Sturmian bounds for LiH₁₆¹⁸⁺ as a centred octagonal prism

Nucleus 1 (charge 3) is at (0,0,0); nuclei 2–9 (charge 1) are at height z = 0.72, 0.78 from the z axis, at azimuths 0°, 45°, …, 315°; nuclei 10–17 (charge 1) are at height z = −0.72, 0.78 from the z axis, at azimuths 0°, 45°, …, 315°. They are held fixed. An electron in ℝ³, at distances r₁, …, r₁₇ from them, has H = −½Δ − 3/r₁ − 1/r₂ − … − 1/r₁₇ in atomic units. We enclose its ground energy E.

Bounds are rounded outwards (lower ones down, upper ones up), and the ratios Mv/v up for E's lower bound and down for its upper one. Gaps and percentages of −E come from the printed bounds.

The point group D₈h makes the sites within {2–17} equivalent. The table gives the distances Rᵢⱼ, the potential of the other charges Zⱼ, and ⟨H⟩ (rounded up) in each nucleus's own 1s orbital. Distances, overlaps and matrices are shown rounded, but used unrounded.
site | to 1 | to 2–17 | Σ Zⱼ/Rᵢⱼ | 1s energy
1 | – | 1.06 (×16) | 15.1 | −19.4
2 | 1.06 | 0.597 (×2), 1.10 (×2), 1.44, 1.44 (×2), 1.56 (×2), 1.56, 1.81 (×2), 2.04 (×2), 2.12 | 14.6 | −11.6
Site 1 gives E ≤ −19.4, and merging all 19 units of charge gives E ≥ −180.5.

In the inner product of −½Δ + k²/2, k/rᵢ = Σₙ Pᵢₙ/n, where Pᵢₙ projects on the n² Sturmians of shell n about site i (hydrogen orbitals, all with exponent k). So H ≥ −k²/2 exactly when K = Σ ZᵢPᵢₙ/n is at most k (Birman–Schwinger). Past shell N, replacing 1/n by 1/(N+1) raises K and gives a lower bound on E, while replacing it by 0 gives an upper bound. As Σₙ Pᵢₙ = 1, either leaves a finite matrix.

For N = 1, K ≤ 9.5 + ½Σ ZᵢPᵢ₁, and that sum's nonzero eigenvalues are those of Mᵢⱼ = S(Rᵢⱼ)Zⱼ, with the overlap S(R) = (1+kR)e^(−kR). For a positive v, the top one lies between the least and greatest (Mv)ᵢ/vᵢ (Collatz–Wielandt). At k = 11.2, S(0.597) = 0.0096 and the rest are under 0.0005. With v = 1 the greatest ratio is 3.002. So K ≤ 9.5 + 3.002/2 ≤ 11.2, and E ≥ −62.72.
For the upper bound, K ≥ Σ ZᵢPᵢ₁. At k = 3.45, S(0.597) = 0.390, S(1.06) = 0.120, S(1.10) = 0.107, S(1.44) = 0.042, S(1.44) = 0.041, S(1.56) = 0.029, S(1.56) = 0.029, S(1.81) = 0.014, S(2.04) = 0.0071 and S(2.12) = 0.0055. Here are M, with its columns summed over equivalent sites, and a v:
M | 1 | 2–17 | v | Mv/v
1 | 3 | 1.915 | 4 | 3.478
2 | 0.359 | 2.254 | 1 | 3.690
So K reaches 3.478 ≥ 3.45, and E ≤ −5.95125.

More shells, with k tuned, give these bounds in interval arithmetic. Only functions invariant under D₈h are needed, as the ground state is positive.
N | functions | tail 19/(N+1) | lower | upper | gap/(−E) | time
1 | 2 | 19/2 | −60.6 | −6.1 | 279% | 40 ms
2 | 6 | 19/3 | −34.8 | −9.4 | 130% | 30 ms
3 | 14 | 19/4 | −24.8 | −12.9 | 61% | 40 ms
4 | 26 | 19/5 | −21.0 | −16.0 | 26% | 50 ms
6 | 68 | 19/7 | −19.80 | −19.18 | 3.2% | 60 ms
8 | 140 | 19/9 | −19.65 | −19.40 | 1.3% | 0.1 s
12 | 412 | 19/13 | −19.573 | −19.500 | 0.37% | 0.9 s
16 | 908 | 19/17 | −19.557 | −19.523 | 0.17% | 3.9 s
20 | 1698 | 19/21 | −19.551 | −19.532 | 0.097% | 12 s
From N = 12 to 20 the gap falls like N^−2.6. The upper bound passes site 1's −19.4 by N = 12. An uncertified Ritz calculation in 519 Gaussians gives −19.541.

A cut only misprices the weight beyond it. Here, uncertified, are the N = 20 trial state's weights ⟨Pᵢₙ⟩ in percent, the Gaussians' ⟨1/rᵢ⟩ = −∂E/∂Zᵢ, and the same derivative of the N = 2 lower bound.
site | n=1 | 2 | 3 | 4 | 5 | 6 | n>6 | ⟨1/rᵢ⟩ | at N=2
1 | 60.6 | 30.3 | 7.6 | 1.3 | 0.2 | <0.1 | <0.1 | 3.07 | 8.33
2 | 0.6 | 4.2 | 15.6 | 31.0 | 29.8 | 11.5 | 7.3 | 0.943 | 2.78
So ⟨−½Δ⟩ ≈ −19.54 + 3×3.07 + 16×0.943 ≈ 4.8. Cutting only some sites from 12 shells to 2 drops the lower bound from −19.58 to −34.73 for {2–17} (78% of −E) and −19.59 for {1} (0.051%).

Taking one nucleus away, with the others fixed, releases its repulsion less the rise in E:
removed | N | new E | repulsion lost | net energy released
1 | 16 | [−13.2912, −13.2883] | [45.218, 45.219] | [38.955, 38.979]
2 | 6 | [−18.86, −18.29] | [14.550, 14.551] | [13.28, 13.88]
Losing nucleus 1 provably releases most among these.